How much do the electrons of Gd⁵⁸⁺ repel?

Gd⁵⁸⁺ (carbon-like gadolinium) has 6 electrons and a fixed nucleus, with H = Σᵢ(−½∇ᵢ² − 64/rᵢ) + W (continuum, nonrelativistic, atomic units), where W sums 1/rᵢⱼ over 15 pairs. Bound ⟨W⟩ and ⟨Σ1/rᵢ⟩ in an exact ground state, of energy E.

Bounds are rounded outwards (lower ones down, upper ones up). The gap and percentages come from the printed numbers.

The Hartree–Fock determinant 1s² 2s² 2p² ³P gives E ≤ −5938.3. So for any number t, a lower bound L on H + tW gives, in the ground state, t⟨W⟩ ≥ L − E ≥ L + 5938.3. Smearing the 6 electrons to Gaussians of width s lowers their repulsion, and their difference from a screening charge (charges q shaped like exp(−r²/a²)) has a positive Coulomb energy. Dropping that square gives Onsager's inequality W ≥ Σᵢu(rᵢ) − D, with u(r) = maxₛ[Σq erf(r/√(a² + s²))/r − 1/(√(2π)s)] and D = ΣΣqq′/√(π(a² + a′²)). That leaves independent electrons, whose lowest levels we add up. At t = 0, (q, a) = (1.41, 0.023), (1.99, 0.054), (2.6, 0.11) gives D ≤ 226.66 (the unrounded sum of self-energies near 34.5, 29.3, 24.5 and cross terms near 53.9, 36.8, 47.6). At a few radii, with one term for each Gaussian and the smeared electron's self-energy last, adding the terms as rounded:

r | best s | u(r) | screened charge 64 − ru
0.01 | 0.018 | 52 + 39 + 26 − 22 = 95 | 63.1
0.02 | 0.020 | 46 + 37 + 26 − 20 = 89 | 62.2
0.05 | 0.033 | 26.0 + 29.3 + 24.0 − 12.1 = 67.2 | 60.6
0.1 | 0.057 | 13.8 + 18.5 + 19.4 − 7.0 = 44.7 | 59.5
0.2 | 0.11 | 7.0 + 9.7 + 12.1 − 3.6 = 25.2 | 59.0

Lower bounds on the filled levels of −½∇² − 64/r + u are 1s² −1961.87, 2s² −462.59, 2p² −456.69, so E ≥ −5762.30 − 226.66 ≥ −5989.0. That gap, 50.7 or 0.85% of the upper bound's size, gets divided by t, so t can't be small, while a large t distorts the atom.

The ground state's kinetic energy is |E| (virial theorem), so rescaling it gives the sharper 2|E| − t⟨W⟩ ≤ 2√(|E||L|). As |E| − √(|E||L|) grows with |E| here, 5938.3 may stand for |E|. The table shows both versions.

t | L | ⟨W⟩, plain | ⟨W⟩, rescaled
−1 | −6144.0 | ≤ 206 | ≤ 204
−0.95 | −6136.2 | ≤ 209 | ≤ 207
−0.7 | −6097.2 | ≤ 227 | ≤ 226
−0.5 | −6066.1 | ≤ 256 | ≤ 255
−0.2 | −6019.7 | ≤ 407 | ≤ 406
1 | −5837.8 | ≥ 100 | ≥ 100
2 | −5690.5 | ≥ 123 | ≥ 125
3 | −5547.3 | ≥ 130 | ≥ 132
5 | −5273.2 | ≥ 133 | ≥ 136
7 | −5016.3 | ≥ 131 | ≥ 137
10 | −4666.2 | ≥ 127 | ≥ 134

At t = −1, the repulsion is gone, and L = −64²(2/2 + 4/8). Hence ⟨W⟩ ≤ 2(5938.3 − √(5938.3 × 6144.0))/(−1) ≤ 204.

At t = 7, with u and D multiplied by 8, (q, a) = (1.49, 0.025), (1.76, 0.064), (2.73, 0.14) gives 8D ≤ 1492.29 (the unrounded sum of self-energies near 283, 154, 170 and cross terms near 345, 258, 282) and, per electron, the lower bounds 1s² −1452.74, 2s² −170.93, 2p² −138.33, so H + tW ≥ −3524.00 − 1492.29 ≥ −5016.3. Hence ⟨W⟩ ≥ 2(5938.3 − √(5938.3 × 5016.3))/7 ≥ 137.

So 137 ≤ ⟨W⟩ ≤ 204, around the determinant's 203. The width is 33% of that value and 1.3 times the energy gap, and rescaling removed 8.2% of the plain interval. The virial theorem also gives 64⟨Σ1/rᵢ⟩ = ⟨W⟩ + 2|E|, so ⟨Σ1/rᵢ⟩ is between (137 + 11876.6)/64 ≥ 187.7 and (204 + 11978.0)/64 ≤ 190.4. The determinant has 2 × 63.59 + 2 × 15.40 + 2 × 15.37 ≈ 188.7, subshell by subshell. The ratio of repulsion to nuclear attraction, ⟨W⟩/(⟨W⟩ + 2|E|), lies between 0.011 and 0.017.